Local energies for the transverse-field Ising model on a square pyramid

The bonds ⟨ij⟩ are 1–2, 1–4, 1–5, 2–3, 2–5, 3–4, 3–5, 4–5. With Pauli matrices, H = Σ J ZᵢZⱼ − Σ h Xᵢ. Enclose the lowest eigenvalue E₀ for
  (a) J = 1; h = 4 on site 5 and 2 elsewhere
  (b) J = −3; h = 1 on site 5 and 2 elsewhere
  (c) J = 1; h = 4

Bounds are rounded outwards (lower ones down, upper ones up). Percentages come from the rounded numbers as printed.

(a) No off-diagonal element is positive, so by Perron–Frobenius some ground state is nonnegative and has every symmetry. Up to the site permutations (1 2 3 4) and (1 3), and flipping all spins, the amplitudes (with their weights) are ψ₁ on ↑↑↑↑↑ (2), ψ₂ on ↓↑↑↑↑ (8), ψ₃ on ↑↑↑↑↓ (2), ψ₄ on ↓↓↑↑↑ (8), ψ₅ on ↓↑↓↑↑ (4), ψ₆ on ↓↑↑↑↓ (8). The weight w counts the configurations that share an amplitude. H is symmetric for the squared norm Σ wψ², and ⟨H⟩ = Σ wψ(Hψ)/Σ wψ². On the amplitudes, H acts as
  (Hψ)₁ = 8ψ₁ − 8ψ₂ − 4ψ₃
  (Hψ)₂ = −2ψ₁ + 2ψ₂ − 4ψ₄ − 2ψ₅ − 4ψ₆
  (Hψ)₃ = −4ψ₁ − 8ψ₆
  (Hψ)₄ = −4ψ₂ − 4ψ₄ − 4ψ₆
  (Hψ)₅ = −4ψ₂ − 8ψ₅ − 4ψ₆
  (Hψ)₆ = −4ψ₂ − 2ψ₃ − 4ψ₄ − 2ψ₅ − 2ψ₆
The row sums are −4, −10, −12, −12, −16, −14, so E₀ ≥ −16 (Gershgorin).

For any positive ψ, the lowest level is a weighted average of the entry-by-entry ratios Hψ/ψ, as the overlap of ψ with that nonnegative ground state shows. So the least ratio is a lower bound (Barta), while ⟨H⟩ is an upper bound. ψ = (2, 3, 3, 3, 6, 4) gives Hψ = (−20, −38, −40, −40, −76, −50), with ratios of about −10, −12.67, −13.33, −13.33, −12.67, −12.5. The least gives E₀ ≥ −40/3 ≥ −13.3334, and ⟨H⟩ = (−80 − 912 − 240 − 960 − 1824 − 1600)/(8 + 72 + 18 + 72 + 144 + 128) = −216/17 ≤ −12.7058.

ψ = (6, 10, 10, 11, 19, 13) gives Hψ = (−72, −126, −128, −136, −244, −168), with ratios of about −12, −12.6, −12.8, −12.36, −12.84, −12.92. The least gives E₀ ≥ −168/13 ≥ −12.9231, and ⟨H⟩ = (−864 − 10080 − 2560 − 11968 − 18544 − 17472)/(72 + 800 + 200 + 968 + 1444 + 1352) = −5124/403 ≤ −12.7146.

ψ = (18, 30, 31, 32, 59, 40) gives Hψ = (−220, −382, −392, −408, −752, −508), with ratios of about −12.22, −12.73, −12.65, −12.75, −12.75, −12.7. The least gives E₀ ≥ −51/4 = −12.75, and ⟨H⟩ = (−7920 − 91680 − 24304 − 104448 − 177472 − 162560)/(648 + 7200 + 1922 + 8192 + 13924 + 12800) ≤ −12.7195.

Hence −12.75 ≤ E₀ ≤ −12.7195, a gap of 0.35% of the trial energy's depth below the best unsymmetrized configuration (at −4). Numerically (uncertified) E₀ ≈ −12.7198, so the lower bound has over 99% of the slack.

(b) Now
  (Hψ)₁ = −24ψ₁ − 8ψ₂ − ψ₃
  (Hψ)₂ = −2ψ₁ − 6ψ₂ − 4ψ₄ − 2ψ₅ − ψ₆
  (Hψ)₃ = −ψ₁ − 8ψ₆
  (Hψ)₄ = −4ψ₂ − ψ₄ − 4ψ₆
  (Hψ)₅ = −4ψ₂ + 11ψ₅ − 4ψ₆
  (Hψ)₆ = −ψ₂ − 2ψ₃ − 4ψ₄ − 2ψ₅ + 6ψ₆
The row sums are −33, −15, −9, −9, 3, −3, so E₀ ≥ −33.

ψ = (6, 1, 1, 1, 1, 1) gives Hψ = (−153, −25, −14, −9, 3, −3), with ratios −25.5, −25, −14, −9, 3, −3. The least gives E₀ ≥ −51/2 = −25.5, and ⟨H⟩ = (−1836 − 200 − 28 − 72 + 12 − 24)/(72 + 8 + 2 + 8 + 4 + 8) = −358/17 ≤ −21.0588.

ψ = (15, 2, 1, 1, 1, 1) gives Hψ = (−377, −49, −23, −13, −1, −4), with ratios of about −25.13, −24.5, −23, −13, −1, −4. The least gives E₀ ≥ −377/15 ≥ −25.1334, and ⟨H⟩ = (−11310 − 784 − 46 − 104 − 4 − 32)/(450 + 32 + 2 + 8 + 4 + 8) = −1535/63 ≤ −24.3650.

ψ = (88, 10, 4, 2, 2, 1) gives Hψ = (−2196, −249, −96, −46, −22, −24), with ratios of about −24.95, −24.9, −24, −23, −11, −24. The least gives E₀ ≥ −549/22 ≥ −24.9546, and ⟨H⟩ = (−386496 − 19920 − 768 − 736 − 176 − 192)/(15488 + 800 + 32 + 32 + 16 + 8) ≤ −24.9320.

Hence −24.9546 ≤ E₀ ≤ −24.9320, a gap of 2.4% of the trial energy's depth below the best unsymmetrized configuration (at −24). Numerically E₀ ≈ −24.9382, so the lower bound has 73% of the slack.

(c) Now
  (Hψ)₁ = 8ψ₁ − 16ψ₂ − 4ψ₃
  (Hψ)₂ = −4ψ₁ + 2ψ₂ − 8ψ₄ − 4ψ₅ − 4ψ₆
  (Hψ)₃ = −4ψ₁ − 16ψ₆
  (Hψ)₄ = −8ψ₂ − 4ψ₄ − 8ψ₆
  (Hψ)₅ = −8ψ₂ − 8ψ₅ − 8ψ₆
  (Hψ)₆ = −4ψ₂ − 4ψ₃ − 8ψ₄ − 4ψ₅ − 2ψ₆
The row sums are −12, −18, −20, −20, −24, −22, so E₀ ≥ −24.

ψ = (3, 4, 5, 4, 6, 5) gives Hψ = (−60, −80, −92, −88, −120, −102), with ratios −20, −20, −18.4, −22, −20, −20.4. The least gives E₀ ≥ −22, and ⟨H⟩ = (−360 − 2560 − 920 − 2816 − 2880 − 4080)/(18 + 128 + 50 + 128 + 144 + 200) = −3404/167 ≤ −20.3832.

ψ = (8, 11, 13, 12, 16, 14) gives Hψ = (−164, −226, −256, −248, −328, −284), with ratios of about −20.5, −20.55, −19.69, −20.67, −20.5, −20.29. The least gives E₀ ≥ −62/3 ≥ −20.6667, and ⟨H⟩ = (−2624 − 19888 − 6656 − 23808 − 20992 − 31808)/(128 + 968 + 338 + 1152 + 1024 + 1568) ≤ −20.4279.

ψ = (44, 61, 68, 67, 88, 76) gives Hψ = (−896, −1246, −1392, −1364, −1800, −1556), with ratios of about −20.36, −20.43, −20.47, −20.36, −20.45, −20.47. The least gives E₀ ≥ −389/19 ≥ −20.4737, and ⟨H⟩ = (−78848 − 608048 − 189312 − 731104 − 633600 − 946048)/(3872 + 29768 + 9248 + 35912 + 30976 + 46208) ≤ −20.4313.

Hence −20.4737 ≤ E₀ ≤ −20.4313, a gap of 0.26% of the trial energy's depth below the best unsymmetrized configuration (at −4). Numerically E₀ ≈ −20.4314, so the lower bound has over 99% of the slack.